Three proposed lower bounds for 6 spin-polarized electrons in a 2D trap

In the 2D continuum and in oscillator units, 6 spin-polarized electrons have H = Σ (pᵢ² + rᵢ²)/2 + Σ 3/(2rᵢⱼ), with 15 pairs. E is the lowest energy.
Test these claims.
(a) Keep 0.5 of the trap with the kinetic energy, which scales the energy without repulsion, 14, and 0.5 with the repulsion, for a classical minimum: E ≥ 14·√0.5 + 0.5^(1/3)·33.75/9^(1/3).
(b) The oscillator shells give at least 14, and by convexity the classical potential energy is at least 33.75/9^(1/3), so E ≥ 14 + 33.75/9^(1/3).
(c) Use 1/r ≥ 3/(2·2.7) − r²/(2·2.7³) and Σ rᵢⱼ² ≤ 6Σ rᵢ², then fill the softened oscillator: E ≥ 14·√(1 − 9/2.7³) + 33.75/2.7.

Final and intermediate bounds are rounded outwards (lower ones down, upper ones up), with their coefficients rounded in the safe direction. Gaps come from the printed bounds.

1. A determinant. Fill the unit oscillator's orbitals, labelled by right and left circular quanta: (0,0) (1,0) (0,1) (2,0) (1,1) (0,2) for all spins parallel. The pair distribution follows from the form factors ⟨a|e^(ik·r)|b⟩, quoted without e^(−x/2), where x = k²/2. Each mode contributes the Laguerre polynomial Lₙ(y) on the diagonal, and the squared modulus (m!/n!)y^(n−m)[Lₘ^(n−m)(y)]² between m < n quanta, with y = x/2.
The diagonal form factors sum to 6 − 4x + x²/2, whose square is 36 − 48x + 22x² − 4x³ + x⁴/4.
Exchange removes the sum of all squared moduli, 6 + 4x² − x³ + x⁴/4.
Halving the rest, Σ⟨e^(ik·rᵢⱼ)⟩ = (15 − 24x + 9x² − 3x³/2)e^(−x). By Fourier transformation, xʲe^(−x) adds to ⟨rˢ⟩ the Gaussian's value times (−s/2)(1 − s/2)…(j − 1 − s/2).
In Σ⟨1/rᵢⱼ⟩ the powers of x count as 1, 1/2, 3/4, 15/8 times √(π/2), which gives (15 − 12 + 27/4 − 45/16)·√(π/2) ≤ 8.6949.
No particle can lose a quantum, so the centre of mass is in its ground state, and the relative motion has the oscillator energy 8 + 5 = 13, half of it kinetic.

2. The upper bound. Stretching only the relative coordinates by t gives ⟨H⟩ ≤ 1 + 13/(2t²) + 13t²/2 + 13.043/t. At t = 1.22, E ≤ 25.733.

3. A bound that holds. 1/r is convex in r², so 1/r ≥ 3/(2d) − r²/(2d³) for any d > 0, which leaves a solvable oscillator. The sum of rᵢⱼ² is the particle number times the sum of squared distances from the centre of mass, so only the relative modes soften, to a frequency Ω. Here Ω² = 1 − 9/d³ and the constant is 33.75/d. Filling shells, the relative modes give at least 13Ω. At and near the optimized d:
d = 2.4: Ω = √(1 − 9/2.4³) ≥ 0.5907 and E ≥ 1 + 13·0.5907 + 33.75/2.4 ≥ 22.741
d = 2.7: Ω = √(1 − 9/2.7³) ≥ 0.7367 and E ≥ 1 + 13·0.7367 + 33.75/2.7 ≥ 23.077
d = 3.3: Ω = √(1 − 9/3.3³) ≥ 0.8657 and E ≥ 1 + 13·0.8657 + 33.75/3.3 ≥ 22.481

4. The claims.
(a) comes to 22.777 (rounded down), and is sound. The trap is at least Σ rᵢⱼ²/12, and each of the 15 terms 0.5r²/12 + 3/(2r) is bounded by its own minimum.
(b) comes to 30.225 (rounded down), and is false: the trial state lies at least 4.492 below it. Both numbers use the whole trap.
(c) comes to 22.814 (rounded down), and is sound. It softens the centre of mass too, which step 3 avoids.

Result: 23.077 ≤ E ≤ 25.733. Relative to the trial energy's rise above the free level, 25.733 − 14 = 11.733, the gaps are 22.6% (tangent), 25.2% (claim (a)) and 24.9% (claim (c)).